Ground state of a quantum graph with two independent loops and four Dirichlet ends

The wires are AB, AJ, BC, BD, BE, EF, EG, FH, FI, GJ, IJ, AO, EO, GO, IO of length 1. On each, the Hamiltonian is −d²/dx². At an end marked O, ψ = 0. At the vertices A to J, ψ is continuous and its outgoing slopes add up to zero. Bound the lowest level λ₁.

Bounds are rounded outwards (lower ones down, upper ones up), and the tabulated energies are rounded up. Gaps come from the printed bounds.

The total length is 15, and cutting BC, BD or FH would isolate a part from O, so rearrangement onto an interval with one free end gives λ₁ ≥ π²/900 ≥ 0.0109.

The torsion function w solves −w″ = 1. Its vertex values, named after the vertices, obey Σ(own − neighbour's)/ℓ = Σℓ/2, summed over a vertex's wires, of lengths ℓ:

6A − 2B − 2J = 3
−A + 4B − C − D − E = 2
−2B + 2C = 1
−2B + 2D = 1
−B + 4E − F − G = 2
−2E + 6F − 2H − 2I = 3
−2E + 6G − 2J = 3
−2F + 2H = 1
−2F + 6I − 2J = 3
−2A − 2G − 2I + 6J = 3

So (A, B, C, D, E, F, G, H, I, J) = (2056, 3028, 3333, 3333, 2170, 2662, 1770, 2967, 1934, 2225)/610.

wire | ℓ | w, with x from the first end | maximum | ∫w | ∫w²
AB | 1 | 1028/305 + 1277x/610 − x²/2 | 4.964 at B | 4.251 | 18.28
AJ | 1 | 1028/305 + 237x/305 − x²/2 | 3.672 at x = 237/305 | 3.592 | 12.91
BC | 1 | 1514/305 + x − x²/2 | 5.464 at C | 5.297 | 28.08
BD | 1 | 1514/305 + x − x²/2 | 5.464 at D | 5.297 | 28.08
BE | 1 | 1514/305 − 553x/610 − x²/2 | 4.964 at B | 4.344 | 19.04
EF | 1 | 217/61 + 797x/610 − x²/2 | 4.364 at F | 4.044 | 16.41
EG | 1 | 217/61 − 19x/122 − x²/2 | 3.557 at E | 3.313 | 11.01
FH | 1 | 1331/305 + x − x²/2 | 4.864 at H | 4.697 | 22.09
FI | 1 | 1331/305 − 423x/610 − x²/2 | 4.364 at F | 3.851 | 14.95
GJ | 1 | 177/61 + 76x/61 − x²/2 | 3.648 at J | 3.358 | 11.32
IJ | 1 | 967/305 + 298x/305 − x²/2 | 3.648 at x = 298/305 | 3.492 | 12.22
AO | 1 | 1028/305 − 1751x/610 − x²/2 | 3.370 at A | 1.769 | 4.08
EO | 1 | 217/61 − 373x/122 − x²/2 | 3.557 at E | 1.862 | 4.52
GO | 1 | 177/61 − 293x/122 − x²/2 | 2.902 at G | 1.534 | 3.06
IO | 1 | 967/305 − 1629x/610 − x²/2 | 3.170 at I | 1.669 | 3.62

For a positive function, the least value of −w″/w is a lower bound (Barta), so λ₁ ≥ 1/max w ≥ 0.1830. As a trial state, w gives λ₁ ≤ ∫w/∫w² ≈ 52.37/209.7, at most 0.2498.

Grounding one more vertex (ψ = 0 there) gives a lowest level of at most λ₂. The new torsion function peaks at 3.910 for A, 3.476 for B, 4.170 for C, 4.170 for D, 61/20 for E, 4.244 for F, 22/5 for G, 63/13 for H, 4.566 for I and 4.084 for J. With E grounded it has A = 21/10, B = 51/20, C = 61/20, D = 61/20, F = 39/20, G = 5/4, H = 49/20, I = 19/10, J = 9/4 and peaks at C and at D, so Barta gives λ₂ ≥ 0.327.

With more digits, the energy of w is 52.3697/209.670 ≈ 0.249772, and its variance is 15/209.670 − 0.249772² ≈ 0.00915. Temple's bound is 0.249772 − 0.00915/(0.327 − 0.249772), so λ₁ ≥ 0.1312, no better than Barta's 0.1830. Each further step solves −v″ = w and replaces w by v. The table gives its energy and variance, and Temple's bound both with λ₂ ≥ 0.327 and with λ₂ ≥ 0.596, which an exact count of levels proves.

step | upper | variance | lower, with 0.327 | with 0.596 | smaller gap/upper | time so far
1 | 0.2498 | 0.00915 | 0.1312 | 0.2233 | 11% | <1 ms
2 | 0.24566 | 0.0001965 | 0.24324 | 0.24509 | 0.23% | 2 ms
3 | 0.24532756 | 2.09×10⁻⁵ | 0.245071 | 0.245267 | 0.025% | 4 ms
4 | 0.24528382 | 3.0×10⁻⁶ | 0.2452471 | 0.2452752 | 0.0035% | 6 ms